Two strictly correlated electrons in a dot of 8 squares

In the continuous plane, the density ρ is constant on unit squares, listed with their lowest corners: A (0,0) 0.2, B (1,0) 0.4, C (2,0) 0.2, D (3,0) 0.2, E (0,1) 0.1, F (1,1) 0.4, G (2,1) 0.3, H (0,2) 0.2. Pairs at distance d repel with w = 1/√(d² + 1). V is the least mean repulsion of any plan, a joint distribution of the 2 positions with density ρ.

Bounds on V are rounded outwards (lower ones down, upper ones up), and the constant κ is rounded up. Gaps come from the printed numbers.

With ∫rρ = (3.4, 2.2) and ∫r²ρ ≈ 11.13, the mean d² of a pair is at most about 2(11.13 − 16.4/2) = 5.86, which would need a fixed centre of mass. As w is falling and convex in d², V ≥ 0.381.

A plan on cell centres becomes a continuous one, with the same distances, when all particles slide together across their cells. This one gives V ≤ 0.472:
probability | cells | d² | repulsion, rounded
0.2 | AG | 5 | 0.408
0.1 | BF | 1 | 0.707
0.1 | BG | 2 | 0.577
0.2 | BH | 5 | 0.408
0.1 | CE | 5 | 0.408
0.1 | CF | 2 | 0.577
0.2 | DF | 5 | 0.408

For a lower bound, take any plan and round each coordinate up or down at random, independently and without bias, to a mesh of spacing h. That adds a variance of h²/6 on average, so if w″ ≤ κ the repulsion rises by at most κh²/6 for each pair and axis, or κh²/3 in all. Here w″ peaks at d² = 1.5, and κ = 0.203 suffices. Whatever the plan, each cell's weight goes equally to its corners, giving node occupations m. So for any potential u on the nodes, the rounded plan costs at least the mesh bound, Σmu + min(repulsion − Σu), minimized over all their configurations. For h = 1, with an optimal u rounded:
y = 0, x = 0, 1, 2, 3, 4: m = 0.05, 0.15, 0.15, 0.1, 0.05; u = 0.075, 0.182, 0.221, 0.146, 0.075
y = 1, x = 0, 1, 2, 3, 4: m = 0.075, 0.275, 0.325, 0.175, 0.05; u = 0.114, 0.257, 0.363, 0.221, 0.09
y = 2, x = 0, 1, 2, 3: m = 0.075, 0.175, 0.175, 0.075; u = 0.075, 0.218, 0.257, 0.182
y = 3, x = 0, 1: m = 0.05, 0.05; u = 0, 0.075
Rounded down, Σmu is 0.4290 and the minimum is −0.0308, with particles at (2, 0) and (2, 2).

Finer meshes, with upper bounds from sliding plans across cells of side h (the best of which stands for V in gap/V), give
h | nodes | mesh bound | κh²/3, rounded up | V ≥ | V ≤ | gap/V | time
1 | 16 | 0.398 | 0.068 | 0.330 | 0.472 | 33% | 0.01 s
1/2 | 47 | 0.419 | 0.017 | 0.402 | 0.437 | 8.2% | 0.02 s
1/3 | 94 | 0.4234 | 0.0076 | 0.4158 | 0.4312 | 3.6% | 0.04 s
1/4 | 157 | 0.4250 | 0.0043 | 0.4207 | 0.4289 | 1.9% | 0.06 s
1/6 | 331 | 0.4257 | 0.0019 | 0.4238 | 0.4278 | 0.94% | 0.2 s
1/8 | 569 | 0.42621 | 0.00106 | 0.42515 | 0.42722 | 0.48% | 0.5 s

Averages over the finest plan (uncertified):
one electron in | its partner's position | distance
A, around (0.5, 0.5) | (2.3, 1.4) | 2.1
B, around (1.5, 0.5) | (1.8, 2.0) | 2.1
C, around (2.5, 0.5) | (0.8, 1.8) | 2.2
D, around (3.5, 0.5) | (1.4, 1.2) | 2.3
E, around (0.5, 1.5) | (2.6, 0.8) | 2.2
F, around (1.5, 1.5) | (2.3, 0.4) | 2.1
G, around (2.5, 1.5) | (0.8, 0.6) | 2.0
H, around (0.5, 2.5) | (1.9, 0.7) | 2.3